Order of two Bloch levels at M in a tetragonal lattice with space group P4/nnc

A particle in the infinite continuum has H = −∇² + V, with

V = −0.5 C₁ + 0.2 C₂ − 0.2 C₃
C₁ = sin x sin z + sin y sin z
C₂ = cos 2x + cos 2y
C₃ = sin 2x cos y sin 2z − cos x sin 2y sin 2z

The coordinates are the phases bᵢ·r of the cell's reciprocal basis, so ∇² = ∂x² + ∂y² + 1.5∂z², with energies in units of ħ²b₁²/2m. Reciprocal vectors G = (h, j, l) have integer entries, and |G|² = h² + j² + 1.5l².

At Bloch vector k = (1/2, 1/2, 0), sector A is even under (x, y, z) → (−y, −x, z + π), (y, x, −z + π) and (x + π, y + π, −z). Sector B is even under (−y, −x, z + π), and odd under (x, −y + π, −z + π). Bound their lowest levels, E_A and E_B, and Δ = E_B − E_A.

Bounds are rounded outwards (lower ones down, upper ones up), and each term in a sum's upper bound is rounded up. Percentages, and bounds on Δ for this V, come from the printed numbers.

Term by term V ≥ −(0.5×2 + 0.2×2 + 0.2×2) = −1.8, and subdividing the cell proves V ≥ v = −1.41.

Sector A has symmetrized waves of kinetic energy 0.5, 2, 2.5, …, of which eight are needed.

function | kinetic energy t | mean square
f₁ = cos(x/2 − y/2) | 0.5 | 1/2
f₂ = sin(x/2 + y/2) sin z | 2 | 1/4
f₃ = cos(3x/2 + y/2) + cos(x/2 + 3y/2) | 2.5 | 1
f₄ = sin(3x/2 − y/2) sin z − sin(x/2 − 3y/2) sin z | 4 | 1/2
f₅ = cos(5x/2 − y/2) + cos(x/2 − 5y/2) | 6.5 | 1
f₆ = sin(3x/2 − y/2) sin 2z + sin(x/2 − 3y/2) sin 2z | 8.5 | 1/2
f₇ = sin(5x/2 + y/2) sin 2z − sin(x/2 + 5y/2) sin 2z | 12.5 | 1/2
f₈ = sin(5x/2 − 3y/2) sin 2z + sin(3x/2 − 5y/2) sin 2z | 14.5 | 1/2

C₁f₁ = f₂ + (1/2) f₄
C₂f₁ = (1/2) f₃ + (1/2) f₅
C₃f₁ = (1/4) f₆ + (1/4) f₇ + (1/4) f₈
Vf₁ = −0.5 f₂ + 0.1 f₃ − 0.25 f₄ + 0.1 f₅ − 0.05 f₆ − 0.05 f₇ − 0.05 f₈

So f₁ has energy θ = 0.5, and squared couplings (after normalization) w₂ = 0.5²/2 = 0.125, w₃ = 0.1²×2 = 0.02, w₄ = 0.25² = 0.0625, w₅ = 0.1²×2 = 0.02, w₆ = 0.05² = 0.0025, w₇ = 0.05² = 0.0025 and w₈ = 0.05² = 0.0025. Orthogonal to f₁, H ≥ t + v ≥ 2 − 1.41 = 0.59. By the Schur complement, any E below 0.59 with Σ w/(t + v − E) ≤ θ − E is a lower bound. At E = 0.15 the sum is 0.125/0.44 + 0.02/0.94 + 0.0625/2.44 + 0.02/4.94 + 0.0025/6.94 + 0.0025/10.94 + 0.0025/12.94 ≤ 0.285 + 0.022 + 0.026 + 0.005 + 0.001 + 0.001 + 0.001 = 0.341, and θ − E = 0.35, so E_A ≥ 0.15. Temple's inequality, with variance Σw = 0.235 and the second level at least 0.59, gives 0.5 − 0.235/0.09 ≥ −2.12. V averages 0 in f₂, so f₁ + u f₂ has energy (0.5 − 0.5 u + u²)/(1 + 0.5 u²), and u = 0.32 gives E_A ≤ 0.43.

Sector B starts at t = 0.5, 2.5, 4, …, of which eight are needed.

function | t | mean square
g₁ = cos(x/2 + y/2) + sin(x/2 − y/2) | 0.5 | 1
g₂ = sin(3x/2 + y/2) − cos(3x/2 − y/2) − sin(x/2 + 3y/2) − cos(x/2 − 3y/2) | 2.5 | 2
g₃ = [sin(3x/2 + y/2) − cos(3x/2 − y/2) + sin(x/2 + 3y/2) + cos(x/2 − 3y/2)] sin z | 4 | 1
g₄ = cos(5x/2 + y/2) + sin(5x/2 − y/2) + cos(x/2 + 5y/2) + sin(x/2 − 5y/2) | 6.5 | 2
g₅ = [sin(3x/2 + y/2) + cos(3x/2 − y/2) − sin(x/2 + 3y/2) + cos(x/2 − 3y/2)] sin 2z | 8.5 | 1
g₆ = cos(3x/2 + 3y/2) sin 2z + sin(3x/2 − 3y/2) sin 2z | 10.5 | 1/2
g₇ = [cos(5x/2 + y/2) − sin(5x/2 − y/2) + cos(x/2 + 5y/2) − sin(x/2 − 5y/2)] sin 2z | 12.5 | 1
g₈ = [sin(5x/2 + 3y/2) − cos(5x/2 − 3y/2) − sin(3x/2 + 5y/2) − cos(3x/2 − 5y/2)] sin 2z | 14.5 | 1

C₁g₁ = (1/2) g₃
C₂g₁ = −(1/2) g₂ + (1/2) g₄
C₃g₁ = (1/4) g₅ + (1/2) g₆ − (1/4) g₇ + (1/4) g₈
Vg₁ = −0.1 g₂ − 0.25 g₃ + 0.1 g₄ − 0.05 g₅ − 0.1 g₆ + 0.05 g₇ − 0.05 g₈

Here θ = 0.5, and w₂ = 0.1²×2 = 0.02, w₃ = 0.25² = 0.0625, w₄ = 0.1²×2 = 0.02, w₅ = 0.05² = 0.0025, w₆ = 0.1²/2 = 0.005, w₇ = 0.05² = 0.0025 and w₈ = 0.05² = 0.0025. E must stay below 2.5 − 1.41 = 1.09. At E = 0.434 the sum is 0.02/0.656 + 0.0625/2.156 + 0.02/4.656 + 0.0025/6.656 + 0.005/8.656 + 0.0025/10.656 + 0.0025/12.656 ≤ 0.0305 + 0.0290 + 0.0043 + 0.0004 + 0.0006 + 0.0003 + 0.0002 = 0.0653, and θ − E = 0.066, so E_B ≥ 0.434. Temple's inequality, with variance Σw = 0.115, gives 0.5 − 0.115/0.59 ≥ 0.305. V averages 0 in g₃, so g₁ + u g₃ has energy (0.5 − 0.5 u + 4 u²)/(1 + u²), and u = 0.071 gives E_B ≤ 0.483.

So far 0.004 ≤ Δ ≤ 0.333, which already puts A lower. Now let P project on a sector's n functions of least kinetic energy, listed above or not. Ritz's upper bound ignores the rest. Schur's lower bound keeps the couplings to them, but lowers V to −1.41 among them. Aronszajn's lowers W = V + 1.41 ≥ 0 to WP(PWP)⁻¹PW, and also bounds the second level, which Temple's inequality needs.

sector | n | Ritz (upper) | Schur | Aronszajn | Temple | (upper − best lower)/splitting | time
A | 1 | 0.50 | 0.15 | 0.20 | −0.13 | 312% | 10 ms
A | 3 | 0.403 | 0.358 | 0.361 | 0.326 | 44% | 5 ms
A | 7 | 0.3790 | 0.3714 | 0.3716 | 0.3535 | 7.7% | 4 ms
A | 16 | 0.37326 | 0.37284 | 0.37284 | 0.37025 | 0.44% | 7 ms
A | 37 | 0.3728969 | 0.3728909 | 0.3728909 | 0.3728231 | 0.0062% | 10 ms
A | 85 | 0.37289131 | 0.37289129 | 0.37289129 | 0.37289108 | 2.1×10⁻⁵% | 26 ms
B | 1 | 0.500 | 0.434 | 0.437 | 0.317 | 66% | 4 ms
B | 4 | 0.4741 | 0.4674 | 0.4675 | 0.4553 | 6.9% | 5 ms
B | 10 | 0.4702 | 0.4687 | 0.4687 | 0.4636 | 1.6% | 6 ms
B | 23 | 0.46910 | 0.46888 | 0.46888 | 0.46774 | 0.23% | 7 ms
B | 54 | 0.46890783 | 0.46890729 | 0.46890729 | 0.46890103 | 0.00056% | 16 ms

Hence 0.09601598 ≤ Δ ≤ 0.09601654, and A is lower. Among all the levels at this k (uncertified), E_A is shared by bands 1 and 2 and E_B is shared by bands 3 and 4.

First-order perturbation theory gives Δ = 0, missing the splitting. Second order gives 0.5 − 0.125/1.5 − 0.02/2 − 0.0625/3.5 − 0.02/6 − 0.0025/8 − 0.0025/12 − 0.0025/14 ≈ 0.3848 for A, which is provably too high, by about 12% of |Δ|. For B it gives 0.5 − 0.02/2 − 0.0625/3.5 − 0.02/6 − 0.0025/8 − 0.005/10 − 0.0025/12 − 0.0025/14 ≈ 0.4676, which is provably too low, by about 1.4% of |Δ|.

By Hellmann–Feynman, ⟨C⟩ is a level's slope in that term's amplitude. Every term has mean 0 in f₁ and g₁. The means in the converged states are uncertified, and the last column is proved.

term | mean in state A | in state B | Δ without the term
C₁ | 0.44 | 0.07 | [−0.000553, −0.000552]
C₂ | −0.20 | −0.12 | [0.0804, 0.0805]
C₃ | 0.01 | 0.01 | [0.0966, 0.0967]

Removing C₁ reverses the order.